Two strictly correlated electrons in a row of two model atoms

On a continuous line, the density ρ is a sum of normalized peaks, with weights 1.25 for exp(−2|x|) and 0.75 for exp(−2|x − 2|). Pairs at distance d repel with w = 1/d. V is the least mean repulsion of any plan, a joint distribution of the two positions with density ρ.

Bounds on the repulsion are rounded outwards (lower ones down, upper ones up). Gaps come from the printed numbers.

Let N(x) be the mean number to the left of x. For falling, convex w, Seidl's plan is optimal (Colombo, De Pascale and Di Marino): draw t uniformly from (0, 1), and put the electrons where N(x) = t and t + 1. It keeps the count in every interval as steady as whole numbers allow. Here the electrons' territories meet at x = 0.43.

To bound its energy, cut t into K equal slices. Since w is convex, a pair's mean repulsion in a slice is at least w at its mean distance (Jensen), and at most the chord of w there, drawn across all distances that the positions' ranges allow (w at the least, if they are unbounded). For K = 5, with the chords from unrounded positions:
t | ranges of the positions | mean positions | repulsion ≥ | ≤
0 to 0.2 | −∞ to −0.58, 0.43 to 0.94 | −1.08, 0.65 | 0.578 | 0.998
0.2 to 0.4 | −0.58 to −0.23, 0.94 to 1.62 | −0.382, 1.301 | 0.594 | 0.655
0.4 to 0.6 | −0.23 to −0.03, 1.62 to 1.98 | −0.12, 1.82 | 0.515 | 0.527
0.6 to 0.8 | −0.03 to 0.15, 1.98 to 2.33 | 0.059, 2.136 | 0.481 | 0.490
0.8 to 1 | 0.15 to 0.43, 2.33 to ∞ | 0.28, 2.83 | 0.392 | 0.526

Averaging over the slices, with the last upper bound standing for V in gap/V:
K | V ≥ | V ≤ | gap/V | time
1 | 0.501 | no bound | – | <0.01 s
2 | 0.509 | 1.276 | 148% | <0.01 s
5 | 0.5120 | 0.6392 | 25% | 0.01 s
20 | 0.5173 | 0.5305 | 2.5% | 0.04 s
100 | 0.51842 | 0.51967 | 0.24% | 0.2 s
500 | 0.518541 | 0.518685 | 0.028% | 0.7 s

The dual certificate is the Kantorovich potential u, whose slope at x is the leftward force from the other electron when one is at x. With u(−∞) = 0, uncertified and from unrounded positions:
x | ρ | N(x) | the other | u′ | u
−2 | 0.023 | 0.012 | 0.4 | 0.167 | 0.411
−1.5 | 0.063 | 0.031 | 0.5 | 0.254 | 0.514
−1 | 0.17 | 0.086 | 0.6 | 0.390 | 0.674
−0.5 | 0.46 | 0.232 | 1.1 | 0.410 | 0.888
0 | 1.3 | 0.632 | 2.0 | 0.244 | 1.044
0.5 | 0.50 | 1.039 | −1.4 | −0.278 | 1.108
1 | 0.27 | 1.216 | −0.5 | −0.424 | 0.900
1.5 | 0.34 | 1.357 | −0.3 | −0.314 | 0.716
2 | 0.77 | 1.614 | 0.0 | −0.246 | 0.578
2.5 | 0.28 | 1.858 | 0.2 | −0.192 | 0.468
3 | 0.10 | 1.948 | 0.3 | −0.141 | 0.385
3.5 | 0.038 | 1.981 | 0.4 | −0.104 | 0.325

Moving the peaks, with their shapes fixed (K = 200):
centres | V ≥ | V ≤
0, 1 | 0.78688 | 0.78750
0, 1.5 | 0.62787 | 0.62841
0, 3 | 0.39164 | 0.39207
0, 4 | 0.32567 | 0.32608